Quantum bond vibrations in an acyclic C₁₃H₁₅⁻ skeleton

In a Su–Schrieffer–Heeger model without Coulomb terms, 14 π electrons in all, each of spin ½, move on 13 carbon atoms, bonded along 1–2–3–4–5–6–7–8–9, 3–12–13, 5–11, 6–10. The one-electron matrix h has −t on each of the 12 bonds, and each t is the coordinate of its own untruncated oscillator, with the potential (t − 1)²/κ and the quantum ω. In units of an unstrained bond's hopping, κ = 1 and ω = 0.05. Enclose the ground energy E, counted from the free oscillators' zero-point energy.

Bounds are rounded outwards (lower ones down, upper ones up), and both terms of a bond's energy are rounded so as to lower it. The tables' gaps come from the printed numbers.

At t = 1, det(x + h) = x(x − 1)(x + 1)(x¹⁰ − 11x⁸ + 41x⁶ − 60x⁴ + 30x² − 3). The occupied Hückel levels are −2.186, −1.863, −1.377, −1.000, −0.851, −0.363, 0, which give −15.280. A Lewis structure that doubles 1–2, 3–4, 5–11, 6–10, 8–9, 12–13, at t = 2, gives E ≤ −6·3 = −18.

At any geometry the electrons' energy is at least −tr|X| + μ, with X = h − μ, and tr|X| ≤ tr(A + XA⁻¹X)/2 for every matrix A > 0. That is quadratic in the t's, so H lies above a set of softened harmonic oscillators. For μ = 0 and a diagonal A, each atom adds −A/2. A bond gains −ct², with c the mean of 1/A on its two atoms, and its ground energy is −c/(1 − κc) + (ω/2)(√(1 − κc) − 1).
A = 2.4, as in McClelland's bound, gives E ≥ −13·1.2 − 12(0.7143 + 0.006) = −24.2436. Better, take A = 1.9 on the five atoms with one bond, 2.4 on the five atoms with two bonds and 2.9 on the three atoms with three bonds:
three bonds of type 1–2: c = 215/456, 1 − κc = 241/456, energy −0.8922 − 0.0069
two bonds of type 1–3: c = 240/551, 1 − κc = 311/551, energy −0.7718 − 0.0063
one bond of type 2–2: c = 5/12, 1 − κc = 7/12, energy −0.7143 − 0.006
five bonds of type 2–3: c = 265/696, 1 − κc = 431/696, energy −0.6149 − 0.0054
one bond of type 3–3: c = 10/29, 1 − κc = 19/29, energy −0.5264 − 0.0048
So E ≥ −(5·1.9 + 5·2.4 + 3·2.9)/2 − 3·0.8991 − 2·0.7781 − 1·0.7203 − 5·0.6203 − 1·0.5312 = −23.7065.

From above, relaxing the bonds to t = 1 + κp, with p the bond order, moves the levels to −3.38, −2.95, −2.31, −1.94, −1.61, −0.92, 0, at an elastic cost of 5.542. From the unrounded levels, that determinant gives E ≤ −20.690, and mixing in states with one phonon and one electron–hole pair gives E ≤ −20.713 (30 ms). The unrounded levels' HOMO–LUMO gap goes from 0.363 to 0.923. The tables give upper minus lower bound relative to the upper bound's gain over Hückel, here 5.433. The choice A = |X|, with μ at the Fermi level, makes the inequality exact at one geometry. At the relaxed one its diagonal is 1.83, 2.26, 2.41, 2.02, 2.52, 2.55, 1.83, 2.34, 1.62, 1.54, 1.68, 2.26, 1.83. The first two rows are worked above, and the last bound is a separate certificate with a full matrix A.
A | E ≥ | gap
a number | −24.2436 | 65%
by number of bonds | −23.7065 | 55%
|X| with every t ≈ 1.63 | no bound: the oscillators are unstable | undefined
|X| at the relaxed geometry | no bound: the oscillators are unstable | undefined
optimized (0.1 s) | −20.838 | 2.3%

The optimized A leaves frequencies of 0.15, 0.24, 0.28, 0.40, 0.47, 0.55, 0.65, 0.72, 0.73, 0.75, 0.77, 0.79 times ω. Against the determinant it loses 0.148, 6.3% of that in the potential's minimum and 93.7% in zero-point energy, while the phonon admixture gains 0.023. Uncertified:
bonds | Hückel p | relaxed t | mean t in the lower bound
1–2, 12–13 | 0.89 | 1.94 | 1.93
2–3, 3–12 | 0.43 | 1.33 | 1.34
3–4 | 0.72 | 1.84 | 1.80
4–5 | 0.47 | 1.36 | 1.38
5–6 | 0.36 | 1.28 | 1.28
5–11 | 0.80 | 1.89 | 1.86
6–7 | 0.54 | 1.52 | 1.51
6–10 | 0.73 | 1.79 | 1.78
7–8 | 0.59 | 1.55 | 1.55
8–9 | 0.78 | 1.82 | 1.81

one change | range of relaxed t | E ≥, relaxed A | E ≥, optimized A | E ≤ | gap
ω = 0.03 | as above | unstable | −20.782 | −20.704 | 1.4%
ω = 0.3 | as above | unstable | −21.454 | −20.812 | 12%
ω = 0.5 | as above | unstable | −21.894 | −20.879 | 18%
ω = 1 | as above | unstable | −22.892 | −21.015 | 33%
κ = 0.1 | 1.03 to 1.09 | −15.828 | −15.828 | −15.810 | 3.4%
κ = 0.2 | 1.07 to 1.18 | −16.377 | −16.376 | −16.345 | 2.9%
κ = 0.3 | 1.10 to 1.27 | −16.928 | −16.927 | −16.882 | 2.8%
κ = 1.2 | 1.32 to 2.14 | unstable | −21.979 | −21.828 | 2.3%
κ = 1.5 | 1.37 to 2.43 | unstable | −23.716 | −23.514 | 2.5%